H₄³⁺ as a T, lowest π state: a lower bound from the local energy, built term by term

An electron moves around these fixed nuclei, with positions (x, y, z) in bohr:
  1: charge 1 at (−0.4, 0, 0)
  2: charge 1 at (1.2, 0, 0)
  3: charge 1 at (−0.4, 1.6, 0)
  4: charge 1 at (−0.4, −1.6, 0)
E is the lowest level that is odd in z. In atomic units, without the constant repulsion between the nuclei, H = −∇²/2 + V, where V is the sum over the nuclei of −(charge)/(distance from the nucleus). The lowest such state is χ = z times a positive function, as it has no nodes beyond those that its symmetry forces. Since ∇²χ = 0, ∇²(χf) = χΔf, where Δf = ∇²f + 2∇χ·∇f/χ.
A variational calculation with many Gaussians gives E ≈ −1.2459 (computed). The task is to prove a lower bound without a basis set.

Terms that are alike share a coefficient, and are written as sums:
  Σ is over all the nuclei
  Σ_A is over nucleus 1
  Σ_B is over nucleus 2
  Σ_C is over nuclei 3 and 4
  Σ_K is over the pair (1, 2), 1.6 apart
  Σ_L is over the pairs (1, 3) and (1, 4), 1.6 apart
  Σ_M is over the pairs (2, 3) and (2, 4), 2.3 apart
Inside a sum, a is the electron's distance from the first nucleus and b from the second. So |∇a| = 1 and Δa = 4/a, and c = ∇a·∇b is the cosine of the angle between the directions to the two nuclei. Also r² = x² + y² + z².

The local energy of φ = χ exp(−S) is
  W = Hφ/φ = V + ΔS/2 − |∇S|²/2.
For any state ψ of this symmetry, integration by parts gives ⟨ψ|H − W|ψ⟩ = ∫|∇ψ − ψ∇φ/φ|²/2 ≥ 0, so E ≥ inf W (Barta's inequality). Here S must be finite inside the region. It may have cusps, but no kink across a surface, which would add a delta function to W. W is concave in the coefficients of S, so optimizing them is a convex problem with one constraint for each configuration, and only a few constraints are active. Adding a multiple of f to S changes W at the rate Δf/2 − ∇S·∇f. It can raise the best bound by at most its coefficient times the sum of these rates, weighted by the active constraints' Lagrange multipliers. Limits are for ε → 0⁺. Where W diverges, the constraint is that its leading coefficient is not negative, and the rates are those of that coefficient. The rates use the printed coefficients. Multipliers and optimized values are only computed. The multipliers add up to 1, apart from those where W diverges, and negligible ones are left out. “Proved” means that W ≥ the bound was verified for all configurations by interval arithmetic on boxes, with 1/r as a coordinate far away, and with each pole bounded through its coefficient. Proved bounds are rounded down, and the gaps and their percentages come from the bounds and E as printed.

Start with S = α Σ_A(a) + β Σ_B(a) + γ Σ_C(a), a product of orbitals on all the nuclei. W's poles at the nuclei must not be negative, so α ≥ 1/2, β ≥ 1/2 and γ ≥ 1/2. But far away all the ∇a are parallel, so |∇S|² tends to at least 4, and the best bound is only −2. S needs each cusp only near its own nucleus.

Each new term comes from a scan of simple ones, with additive constants sized from the variational calculation. Every candidate in turn is added, with all the coefficients roughly optimized, and one is picked by how close its bound comes to the computed E, with a penalty for a long formula. The other candidates shown are sampled afterwards, favouring those that gain, but leaving out any that beat it or nearly tie. Pairs of the candidates shown are tried too, though some may be skipped. A pair is kept only if it looks clearly better than those tried that include the term picked and have no tiny coefficient. The search also tries dropping a term that it added earlier, or changing any additive constant in it. These tries are reported only when they are adopted.

Round 1. About 230 candidates are tried for a term δf, including these:
  f = Σ_K(ln(1 + ab)), Δf = Σ_K(4a/(b(1 + ab)) + 4b/(a(1 + ab)) + 2c/(1 + ab) − a²/(1 + ab)² − b²/(1 + ab)² − 2abc/(1 + ab)²).
  f = Σ_B(1/(1 + a²)), Δf = Σ_B(8a²/(1 + a²)³ − 10/(1 + a²)²).
  f = ln(Σ(a)), for which, with m for the sum, ∇m = Σ((1)∇a), Δm = Σ(4/a) and Δf = Δm/m − |∇m|²/m².
  f = 1/(1 + r²), Δf = 8r²/(1 + r²)³ − 10/(1 + r²)².
  f = ln(Σ(exp(−0.6a))), for which, with m for the sum, ∇m = Σ((−0.6 exp(−0.6a))∇a), Δm = Σ((0.36 − 2.4/a) exp(−0.6a)) and Δf = Δm/m − |∇m|²/m².
  f = √(3 + r²), Δf = 5/√(3 + r²) − r²/((3 + r²)√(3 + r²)).
  f = 1/(3 + r²), Δf = 8r²/(3 + r²)³ − 10/(3 + r²)².
With all the coefficients optimized again:
  f | best δ | bound
  Σ_K(ln(1 + ab)) | 0.88 | −1.472
  Σ_B(1/(1 + a²)) | no gain (meaning under about 1% of what is left to gain)
  ln(Σ(a)) | 1.3 | −1.802
  1/(1 + r²) | no gain
  ln(Σ(exp(−0.6a))) | −1.1 | −1.271
  √(3 + r²) | −1.2 | −1.350
  1/(3 + r²) | no gain
Keep ln(Σ(exp(−0.6a))), so that S = α Σ_A(a) + β Σ_B(a) + γ Σ_C(a) + δ ln(Σ(exp(−0.6a))).
With δ = −1.13, γ = 0.15, β = 0.184 and α = 0.243, E ≥ −1.273 is proved, which leaves a gap of 0.027 to the computed E.
At the optimum, the active constraints are:
  (1) (−0.05, 0, 1.65), 1.7 from nucleus 1: multiplier 0.58
  (2) (−1.8, 0, 0), 1.4 from nucleus 1: multiplier 0.24
  (3) (2.13, 0, 0), 0.93 from nucleus 2: multiplier 0.15
  (4) (−0.6, 2.4, 0), 0.82 from nucleus 3: multiplier 0.03

Round 2. About 170 candidates are tried for a term ηf, including these:
  f = ln(Σ(a)).
  f = √(10 + r²), Δf = 5/√(10 + r²) − r²/((10 + r²)√(10 + r²)).
  f = Σ_L(ln(10 + (a − b)²)), Δf = Σ_L(8(a − b)/(a(10 + (a − b)²)) − 8(a − b)/(b(10 + (a − b)²)) + 4(1 − c)/(10 + (a − b)²) + 8(a − b)²(c − 1)/(10 + (a − b)²)²).
  f = Σ_K((a − b)²), Δf = Σ_K(20 − 8a/b − 8b/a − 4c).
With all the coefficients optimized again:
  f | rates at (1), (2), (3), (4) | weighted sum | best η | bound
  ln(Σ(a)) | −0.049, −0.070, −0.14, −0.16 | −0.071 | −0.30 | −1.2543
  √(10 + r²) | 0.14, 0.064, −0.13, −0.27 | 0.069 | 0.33 | −1.2538
  Σ_L(ln(10 + (a − b)²)) | 0.093, 0.094, 0.073, −0.48 | 0.073 | 0.052 | −1.2678
  Σ_K((a − b)²) | 0.66, −2.4, −4.4, 0.21 | −0.85 | −0.0041 | −1.2689
Keep √(10 + r²), so that S = α Σ_A(a) + β Σ_B(a) + γ Σ_C(a) + δ ln(Σ(exp(−0.6a))) + η√(10 + r²).
With η = 0.33, δ = −1.4, γ = 0.06, β = 0.095 and α = 0.1526, E ≥ −1.254 is proved, which leaves a gap of 0.0081.
At the optimum, the active constraints are:
  (1) (1.4, 1.7, 0), 1.7 from nucleus 2: multiplier 0.38
  (2) (−1.63, 0, 0), 1.2 from nucleus 1: multiplier 0.26
  (3) (0.19, 0.55, 0.96), 1.3 from nucleus 1: multiplier 0.23
  (4) (2.8, 2.9, 0), 3.3 from nucleus 2: multiplier 0.09
  (5) (−4.6, 0, 0), 4.2 from nucleus 1: multiplier 0.04

Round 3. About 160 candidates are tried for a term ζf, including these:
  f = z²/(10 + r²), Δf = 6/(10 + r²) − 18z²/(10 + r²)² + 8r²z²/(10 + r²)³.
  f = x²y²/(1 + r²)², Δf = 2x²/(1 + r²)² + 2y²/(1 + r²)² − 52x²y²/(1 + r²)³ + 24r²x²y²/(1 + r²)⁴.
  f = Σ_L(ab/(0.5 + a + b)), Δf = Σ_L(4a/(b(0.5 + a + b)) + 4b/(a(0.5 + a + b)) + 2c/(0.5 + a + b) − 2a(3 + c)/(0.5 + a + b)² − 2b(3 + c)/(0.5 + a + b)² + 4ab(1 + c)/(0.5 + a + b)³).
  f = ln(Σ(1/(1 + a)⁴)), for which, with m for the sum, ∇m = Σ((−4/(1 + a)⁵)∇a), Δm = Σ(20/(1 + a)⁶ − 16/(a(1 + a)⁵)) and Δf = Δm/m − |∇m|²/m².
  f = x²y²/(3 + r²)², Δf = 2x²/(3 + r²)² + 2y²/(3 + r²)² − 52x²y²/(3 + r²)³ + 24r²x²y²/(3 + r²)⁴.
With all the coefficients optimized again:
  f | rates at (1), (2), (3), (4), (5) | weighted sum | best ζ | bound
  z²/(10 + r²) | 0.20, 0.24, 0.071, 0.11, 0.096 | 0.17 | 0.025 | −1.2509
  x²y²/(1 + r²)² | −0.38, 0.20, 0.046, −0.15, 0.043 | −0.094 | −0.015 | −1.2528
  Σ_L(ab/(0.5 + a + b)) | −0.28, 0.31, 0.57, −0.92, −0.94 | −0.015 | −0.040 | −1.2535
  ln(Σ(1/(1 + a)⁴)) | 0.45, 0.031, −0.21, 0.82, 0.77 | 0.24 | 0.010 | −1.2517
  x²y²/(3 + r²)² | −0.22, 0.083, 0.014, −0.14, 0.036 | −0.070 | −0.023 | −1.2527
Keep z²/(10 + r²), so that S = α Σ_A(a) + β Σ_B(a) + γ Σ_C(a) + δ ln(Σ(exp(−0.6a))) + η√(10 + r²) + ζz²/(10 + r²).
With ζ = 0.025, η = 0.32, δ = −1.3, γ = 0.078, β = 0.11 and α = 0.163, E ≥ −1.2512 is proved, which leaves a gap of 0.0053.
At the optimum, the active constraints are:
  (1) (−0.1, 0.1, 1.2), 1.2 from nucleus 1: multiplier 0.49
  (2) (0.2, 0, 3.8), 3.8 from nucleus 1: multiplier 0.22
  (3) (1.2, 1.6, 0), 1.6 from nuclei 2 and 3: multiplier 0.18
  (4) (−0.5, 2.5, 0), 0.91 from nucleus 3: multiplier 0.11

Round 4. About 160 candidates are tried for a term κf, including these:
  f = Σ_M(1/(a² + b²)), Δf = Σ_M(−20/(a² + b²)² + 8a²/(a² + b²)³ + 8b²/(a² + b²)³ + 16abc/(a² + b²)³).
  f = ln(Σ(1/(1 + a)⁴)).
  f = Σ_L((a − b)³), Δf = Σ_L(−12a²/b + 48a + 12b²/a − 48b − 12ac + 12bc).
  f = Σ_B(ln(0.5 + a)), Δf = Σ_B(4/(a(0.5 + a)) − 1/(0.5 + a)²).
  f = Σ_M(ln(10 + (a − b)²)), Δf = Σ_M(8(a − b)/(a(10 + (a − b)²)) − 8(a − b)/(b(10 + (a − b)²)) + 4(1 − c)/(10 + (a − b)²) + 8(a − b)²(c − 1)/(10 + (a − b)²)²).
  f = Σ_C(ln(3 + a²)), Δf = Σ_C(10/(3 + a²) − 4a²/(3 + a²)²).
With all the coefficients optimized again:
  f | rates at (1), (2), (3), (4) | weighted sum | best κ | bound
  Σ_M(1/(a² + b²)) | 0.0064, 0.035, 0.0040, 0.085 | 0.021 | 0.010 | −1.2507
  ln(Σ(1/(1 + a)⁴)) | −0.088, 0.77, 0.30, −0.84 | 0.088 | 0.0049 | −1.2507
  Σ_L((a − b)³) | −2.7, −0.33, 1.3, −8.3 | −2.1 | −0.00076 | −1.2500
  Σ_B(ln(0.5 + a)) | 0.077, −0.21, 0.058, −0.21 | −0.021 | −0.013 | −1.2506
  Σ_M(ln(10 + (a − b)²)) | 0.27, 0.063, −0.059, −0.44 | 0.087 | 0.021 | −1.2499
  Σ_C(ln(3 + a²)) | 0.40, −0.73, 0.0012, 0.14 | 0.051 | 0.017 | −1.2505
Keep Σ_M(ln(10 + (a − b)²)), so that S = α Σ_A(a) + β Σ_B(a) + γ Σ_C(a) + δ ln(Σ(exp(−0.6a))) + η√(10 + r²) + ζz²/(10 + r²) + κ Σ_M(ln(10 + (a − b)²)).
With κ = 0.02, ζ = 0.035, η = 0.32, δ = −1.33, γ = 0.072, β = 0.105 and α = 0.159, E ≥ −1.2501 is proved, which leaves a gap of 0.0042.
At the optimum, the active constraints are:
  (1) (0.58, 0.55, 1.16), 1.4 from nucleus 2: multiplier 0.458
  (2) (0.2, 0, 3.4), 3.5 from nuclei 1 and 2: multiplier 0.29
  (3) (−1.4, 0.3, 0), 1.0 from nucleus 1: multiplier 0.18
  (4) (−0.5, 2.3, 0), 0.71 from nucleus 3: multiplier 0.07
  (5) (1.8, 0, 0), 0.60 from nucleus 2: multiplier 0.002

Round 5. About 150 candidates are tried for a term νf, including these:
  f = Σ_C(√(10 + a²)), Δf = Σ_C(5/√(10 + a²) − a²/((10 + a²)√(10 + a²))).
  f = x²/(1 + r²), Δf = 2/(1 + r²) − 18x²/(1 + r²)² + 8r²x²/(1 + r²)³.
  f = Σ_C(ln(3 + a²)).
  f = Σ_M(ab/(0.5 + a + b)), Δf = Σ_M(4a/(b(0.5 + a + b)) + 4b/(a(0.5 + a + b)) + 2c/(0.5 + a + b) − 2a(3 + c)/(0.5 + a + b)² − 2b(3 + c)/(0.5 + a + b)² + 4ab(1 + c)/(0.5 + a + b)³).
One more from the sample is left out, because its weighted sum of rates is unreliable.
With all the coefficients optimized again:
  f | rates at (1), (2), (3), (4), (5) | weighted sum | best ν | bound
  Σ_C(√(10 + a²)) | 0.392, −1.01, 0.676, −0.144, −0.265 | −0.0023 | no gain
  x²/(1 + r²) | 0.070, 0.078, −1.3, 0.12, −1.1 | −0.17 | −0.0087 | −1.2491
  Σ_C(ln(3 + a²)) | 0.21, −0.70, 0.54, 0.40, −0.40 | 0.018 | 0.0088 | −1.2498
  Σ_M(ab/(0.5 + a + b)) | 0.37, −0.74, 0.12, 0.40, 2.2 | 0.0089 | no gain
Keep x²/(1 + r²), so that S = α Σ_A(a) + β Σ_B(a) + γ Σ_C(a) + δ ln(Σ(exp(−0.6a))) + η√(10 + r²) + ζz²/(10 + r²) + κ Σ_M(ln(10 + (a − b)²)) + νx²/(1 + r²).
With ν = −0.009, κ = 0.05, ζ = 0.022, η = 0.315, δ = −1.39, γ = 0.067, β = 0.1011 and α = 0.144, E ≥ −1.2493 is proved, which leaves a gap of 0.0034.

In all, S = 0.144 Σ_A(a) + 0.1011 Σ_B(a) + 0.067 Σ_C(a) − 1.39 ln(Σ(exp(−0.6a))) + 0.315√(10 + r²) + 0.022z²/(10 + r²) + 0.05 Σ_M(ln(10 + (a − b)²)) − 0.009x²/(1 + r²)
gives E ≥ −1.2493. The gap is 0.27% of the binding energy, −E.